Certifying the spin gap of a C₁₂H₁₀ hydrocarbon with one square and one pentagon in the Hubbard model

The molecule is C₁₂H₁₀, with the SMILES C=CC(C=C)=C1C=C2C=CC2=C1. Its 12 carbons, numbered in that order, have one π orbital each, and the 13 bonds are 1–2–3–4–5, 6–7–…–12, 3–6, 6–12 and 8–11. The Hamiltonian is H = −t Σ hᵢⱼ + U Σ nᵢ↑nᵢ↓, where hᵢⱼ = Σσ (c†ᵢσ cⱼσ + h.c.) hops along a bond. Here t = 1 and U = 3, so energies are in units of t.

For 12 π electrons in this finite lattice model, E(S) is the lowest energy with total spin S. Which spin lies lowest, and by how much?

Bounds are rounded outwards (lower ones down, upper ones up). Gaps and ratios come from the rounded numbers.

The Hückel levels are −2.4490, −1.9511, −1.1968, −1, −0.8019, −0.2276, 0.2511, 0.5550, 1, 1.4229, 2.1504 and 2.2470, so 12 free electrons close a shell below a gap of 0.4787. Atom by atom, the frontier orbitals are (0.38, 0.09, −0.36, 0.09, 0.38, −0.26, 0.15, 0.29, −0.38, −0.38, 0.29, 0.15) at −0.2276 and (0.40, −0.10, −0.38, −0.10, 0.40, 0.30, 0.15, −0.34, 0.27, 0.27, −0.34, 0.15) at 0.2511. The odd ring on atoms 6, 7, 8, 11 and 12 puts the graph outside Lieb's theorem. The table has the first four of the seven possible spins.

S | multiplets | free electrons | E(S) ≤ (Lanczos vector)
0 | 226,512 | −15.25 | −8.409
1 | 382,239 | −14.77 | −8.090
2 | 196,625 | −13.42 | −7.412
3 | 44,044 | −11.42 | −6.319

The trial states suggest Δ = E(1) − E(0) ≈ 0.319, but a positive lower bound on Δ needs a lower bound on E(1) above −8.409. We minimize ⟨H⟩ over moments for which ⟨A†B⟩ is a positive semidefinite matrix, and verify the dual solution in interval arithmetic. The sector enters as ⟨A†Z⟩ = 0 for Z = Σnᵢ − 12 and the total Sᶻ − S and S⁺, which annihilate a multiplet's top state. Moments are averaged over the four permutations of the atoms that preserve H. Rung 0 draws A and B from 1, cᵢσ, nᵢ, nᵢ↑nᵢ↓, cᵢ↑cᵢ↓ and the spins Sᵢ, and each later rung adds a family, all together with adjoints, spin-rotated images and i ↔ j.

rung | added | moments | seconds | E(0) ≥ | E(1) ≥ | Δ ≥ | Δ ≤
0 | – | 219 and 396 | 0.5 | −15.240 | −14.721 | −6.312 | 7.150
1 | nᵢ↓cᵢ↑ on the 12 atoms | 304 and 566 | 0.5 | −9.420 | −9.085 | −0.676 | 1.330
2 | Sᶻᵢcⱼ↑ + S⁻ᵢcⱼ↓ on the 13 bonds | 629 and 1242 | 3.5 | −8.860 | −8.568 | −0.159 | 0.770
3 | Sᶻᵢcₖ↑ + S⁻ᵢcₖ↓ on the 16 pairs i, k two bonds apart | 1269 and 2673 | 21 | −8.678 | −8.427 | −0.018 | 0.588
4 | c†ⱼ↓cᵢ↑cᵢ↓ on the 13 bonds | 1961 and 4117 | 61 | −8.668 | −8.413 | −0.004 | 0.578

No rung proves Δ > 0: the last leaves 0.323 between the bounds on E(1), which is 1.0 times the expected gap. The differences of each rung's two lower bounds, 0.335, 0.292, 0.251 and 0.255 from rung 1 on, are only estimates. At rung 2, a rotation-invariant mixture with only ⟨S²⟩ ≥ 2 has 629 moments and gives E(1) ≥ −8.878, a loss of 0.310. Keeping Sᶻ = 1 but dropping the condition on S⁺ gives −8.575, a loss of 0.007.

Some uncertified moments at rung 4, beside the symmetry-averaged trial states', are:

moment | S = 0, optimum | S = 0, trial | S = 1, optimum | S = 1, trial
⟨Sᶻ₁⟩ | 0.000 | 0.000 | 0.176 | 0.217
⟨Sᶻ₂⟩ | 0.000 | 0.000 | −0.042 | −0.061
⟨Sᶻ₃⟩ | 0.000 | 0.000 | 0.134 | 0.172
⟨Sᶻ₆⟩ | 0.000 | 0.000 | 0.057 | 0.124
⟨Sᶻ₇⟩ | 0.000 | 0.000 | 0.069 | −0.035
⟨Sᶻ₈⟩ | 0.000 | 0.000 | 0.092 | 0.147
⟨Sᶻ₉⟩ | 0.000 | 0.000 | 0.111 | 0.084
⟨h₁₂⟩ | 1.392 | 1.454 | 1.309 | 1.283
⟨h₂₃⟩ | 0.871 | 0.789 | 0.941 | 0.967
⟨h₃₆⟩ | 1.041 | 1.131 | 0.815 | 0.624
⟨h₆₇⟩ | 0.883 | 0.811 | 0.970 | 1.011
⟨h₇₈⟩ | 1.238 | 1.310 | 1.073 | 1.119
⟨h₈₉⟩ | 0.796 | 0.732 | 0.855 | 0.787
⟨h₈,₁₁⟩ | 0.604 | 0.573 | 0.634 | 0.590
⟨h₉,₁₀⟩ | 1.187 | 1.282 | 1.030 | 1.213
electrons per orbital at −0.8019 | 1.780 | 1.805 | 1.689 | 1.765
electrons per orbital at −0.2276 | 1.548 | 1.633 | 1.177 | 1.068
electrons per orbital at 0.2511 | 0.407 | 0.355 | 0.742 | 0.939
electrons per orbital at 0.5550 | 0.288 | 0.250 | 0.425 | 0.269

For other values of U the first rungs give these lower bounds on Δ.

U | E(0) ≤ | E(1) ≤ | difference | rung 1 | rung 2
1 | −12.494 | −12.095 | 0.399 | 0.163 | 0.283
2 | −10.218 | −9.865 | 0.353 | −0.295 | 0.044
4 | −7.015 | −6.728 | 0.287 | −0.926 | −0.297
8 | −4.014 | −3.936 | 0.078 | −1.074 | −0.397
16 | −2.096 | −2.080 | 0.016 | −0.731 | −0.258